How small can Hg⁶⁷⁺ be?

Hg⁶⁷⁺ (aluminium-like mercury) has 13 electrons and a fixed nucleus, with H = Σᵢ(−½∇ᵢ² − 80/rᵢ) + W (continuum, nonrelativistic, atomic units), where W sums 1/rᵢⱼ over 78 pairs. What do bounds on energies prove about ⟨Σrᵢ⟩, ⟨Σrᵢ²⟩ and ⟨Σ1/rᵢ²⟩ in an exact ground state, of energy E?

Bounds are rounded outwards (lower ones down, upper ones up), as are the two percentages that pin ⟨Σ1/rᵢ²⟩. The gap and percentages come from the printed numbers.

The Hartree–Fock determinant [Ne] 3s² 3p ²P° gives E ≤ −12961. So for an observable A and any number t, a lower bound L on H + tA gives, in the ground state, t⟨A⟩ ≥ L − E ≥ L + 12961. Smearing the 13 electrons to Gaussians of width s lowers their repulsion, and their difference from a screening charge (charges q shaped like exp(−r²/a²)) has a positive Coulomb energy. Dropping that square gives Onsager's inequality W ≥ Σᵢu(rᵢ) − D, with u(r) = maxₛ[Σq erf(r/√(a² + s²))/r − 1/(√(2π)s)] and D = ΣΣqq′/√(π(a² + a′²)). That leaves independent electrons, whose lowest levels we add up. At t = 0, (q, a) = (1.8, 0.019), (6.6, 0.056), (4.5, 0.15) gives D ≤ 928.66 (the unrounded sum of self-energies near 68.0, 310, 53.9 and cross terms near 227, 60.4, 209). At a few radii, with one term for each Gaussian and the smeared electron's self-energy last, adding the terms as rounded:

r | best s | u(r) | screened charge 80 − ru
0.01 | 0.013 | 83 + 128 + 34 − 31 = 214 | 77.9
0.02 | 0.016 | 67 + 123 + 33 − 25 = 198 | 76.0
0.05 | 0.026 | 35.0 + 98.7 + 32.2 − 15.3 = 150.6 | 72.5
0.1 | 0.046 | 17.9 + 62.6 + 28.5 − 8.7 = 100.3 | 70.0
0.2 | 0.094 | 9.0 + 32.7 + 20.0 − 4.2 = 57.5 | 68.5
0.5 | 0.25 | 3.58 + 13.12 + 8.86 − 1.60 = 23.96 | 68.0

Lower bounds on the filled levels of −½∇² − 80/r + u are 1s² −3000.20, 2s² −674.38, 2p⁶ −661.47, 3s² −282.86, 3p −277.96, so E ≥ −12161.66 − 928.66 ≥ −13091. That gap, 130 or 1.0% of the upper bound's size, gets divided by t, so t can't be small, while a large t distorts the atom.

The virial theorem puts the kinetic energy at T ≤ 13091. Hardy's inequality gives ⟨Σ1/rᵢ²⟩ ≤ 8T ≤ 104728. Filling oscillator shells, 2 × 1.5 + 6 × 2.5 + 5 × 3.5 = 35.5, gives ⟨Σrᵢ²⟩ ≥ 35.5²/2T ≥ 0.048. Filling hydrogenic ones gives ⟨Σ1/rᵢ⟩ ≤ 2√((2/2 + 8/8 + 3/18)T) ≤ 337, so ⟨Σrᵢ⟩ ≥ 13²/337 ≥ 0.50. Adding tA to the one-electron potential, and refitting the screening, gives, around the best t:

A | t | L | ⟨A⟩
Σ1/rᵢ² | −0.015 | −13609 | ≤ 43200
Σ1/rᵢ² | −0.03 | −14211 | ≤ 41667
Σ1/rᵢ² | −0.07 | −16510 | ≤ 50700
Σ1/rᵢ² | 0.015 | −12637 | ≥ 21600
Σ1/rᵢ² | 0.03 | −12239 | ≥ 24066
Σ1/rᵢ² | 0.07 | −11363 | ≥ 22828
Σrᵢ | 700 | −12368 | ≥ 0.84
Σrᵢ | 1500 | −11630 | ≥ 0.88
Σrᵢ | 3000 | −10333 | ≥ 0.87
Σrᵢ² | 3000 | −12742 | ≥ 0.073
Σrᵢ² | 7000 | −12386 | ≥ 0.082
Σrᵢ² | 15000 | −11772 | ≥ 0.079

With the term 7000r², (q, a) = (1.6, 0.018), (5.8, 0.052), (5.6, 0.098) gives D ≤ 1064.60 and, per electron, the lower bounds 1s² −2981.75, 2s² −617.13, 2p⁶ −615.74, 3d³ −142.93, so H + tA ≥ −11320.99 − 1064.60 ≥ −12386. Hence ⟨Σrᵢ²⟩ ≥ (−12386 + 12961)/7000 ≥ 0.082. Compared with t = 0, this filling has 3 more in 3d, with 2 fewer in 3s and 1 fewer in 3p.

With the term 1500r, (q, a) = (1.7, 0.018), (6.3, 0.054), (5, 0.1) gives D ≤ 1076.47 and, per electron, the lower bounds 1s² −2954.64, 2p⁶ −554.00, 2s² −549.99, 3d³ −73.19, so H + tA ≥ −10552.83 − 1076.47 ≥ −11630. Hence ⟨Σrᵢ⟩ ≥ (−11630 + 12961)/1500 ≥ 0.88.

The term −0.03/r² lowers the effective l of s states to √(¼ − 0.06) − ½ = −0.064. Then (q, a) = (1.8, 0.017), (6.8, 0.055), (4.3, 0.15) gives D ≤ 964.90 and, per electron, the lower bounds 1s² −3442.33, 2s² −721.97, 2p⁶ −674.09, 3s² −295.72, 3p −281.47, so H + tA ≥ −13246.05 − 964.90 ≥ −14211. Hence ⟨Σ1/rᵢ²⟩ ≤ (−14211 + 12961)/(−0.03) ≤ 41667.

For comparison, per electron in the determinant's (not canonical) orbitals:

subshell | ⟨1/r²⟩ | ⟨r⟩ | ⟨r²⟩
1s | 12662 | 0.0189 | 0.000478
2s | 1458 | 0.0784 | 0.00719
2p | 483 | 0.0662 | 0.00529
3s | 395 | 0.183 | 0.0382
3p | 131 | 0.173 | 0.0343
sum over all 13 | 32059 | 1.13 | 0.158

So ⟨Σ1/rᵢ²⟩, of which 1s supplies 79%, is pinned between 75% and 130% of the determinant's value. The bound on ⟨Σrᵢ⟩ reaches 78% (from T alone, 44%), and that on ⟨Σrᵢ²⟩, of which 3s supplies 48%, reaches 52% (from T alone, 30%). Neither gets an upper bound, since for t < 0 the energy is unbounded below.